7 repelling beads joined by 11 springs

Classical beads a to g move in three dimensions. Each of the springs ab, ad, bc, be, bf, cd, cf, de, df, ef, fg has the energy r²/2, and each of the 21 pairs of beads adds 1/r, r being their distance. Springs can cross. Enclose the lowest energy E₀.

Bounds are rounded outwards (lower ones down, upper ones up), the best c down, and energies in other dimensions up. Gaps come from the printed bounds.

For any w > 0, 1/r ≥ m(w) − wr²/2 with m = (3/2)w^(1/3), and equality at w = 1/r³. Giving each pair a weight w leaves Σ m(w) plus a quadratic form in the positions, with the matrix Ω = L − L(w), where L is the springs' graph Laplacian and L(w) that of the weights. So Ω ⪰ 0 proves E₀ ≥ Σ m(w).

Equal weights. The degrees are 2, 4, 3, 4, 3, 5, 1, and det(λ − L) = λ(λ − 3)(λ − 4)(λ⁴ − 15λ³ + 74λ² − 132λ + 70). Its lowest nonzero root, 0.9275, must cover the eigenvalue 7w of L(w), so w = 0.1325 and E₀ ≥ 16.05.

Paths. There are 11, 9, 1 pairs at graph distances D = 1, 2, 3. Try w = c/D³. By Cauchy–Schwarz a pair's r² is at most D times the sum of r² along a shortest path, so it loads each spring there by c/D², shared equally among such paths. The loads, divided by c, are
fg: 1 + 4/4 + 1/9 = 2.1111
ab ad bf df: 1 + (7/4)/4 + (1/2)/9 = 1.4931
cf ef: 1 + (4/3)/4 = 1.3333
bc be cd de: 1 + (13/12)/4 = 1.2708
Loads up to 1 keep Ω ⪰ 0, so c ≈ 0.4737. The unrounded c gives m ≈ 1.1693, 0.5846, 0.3898 and E₀ ≥ 18.51. Testing Ω directly allows c = 0.5937, for 19.96.

Free weights. E is convex in the Gram matrix of the beads, so its minimum in 6 dimensions is easy to find, and its unrounded distances give the best w, here rounded down.
pairs | D | r | w | m
ab ad | 1 | 1.207 | 0.568 | 1.2422
bc be cd de | 1 | 1.109 | 0.734 | 1.3531
bf df | 1 | 1.182 | 0.605 | 1.2687
cf ef | 1 | 1.065 | 0.828 | 1.4085
fg | 1 | 1.350 | 0.406 | 1.1107
ac ae | 2 | 1.692 | 0.206 | 0.8859
af | 2 | 2.091 | 0.109 | 0.7165
bd | 2 | 1.157 | 0.645 | 1.2960
bg dg | 2 | 2.451 | 0.0679 | 0.6119
ce | 2 | 1.714 | 0.198 | 0.8743
cg eg | 2 | 2.159 | 0.0993 | 0.6946
ag | 3 | 3.441 | 0.0245 | 0.4357
Ω has the diagonal 0.319, 0.646, 0.201, 0.646, 0.201, 1.619, 0.235, and exact elimination finds only the positive pivots 0.319, 0.06, 0.06, 0.002, 0.005, 0.003. So E₀ ≥ 22.0692. Weights of 14 digits (<0.01 s) give 22.074706, and with the best of 150 descents in 3D,
22.074706 ≤ E₀ ≤ 22.074707.

Relative to the upper bound, the gap is 27% with equal weights, 16% with paths, 9.6% with the best c and under 0.0001% with free weights. The relaxed optimum spans 3 dimensions (numerically), with Σx² = 6.76, 1.47, 0.670 along its principal axes. The best energies found in 1D (26.7545) and in 2D (22.7566) obey the same bound.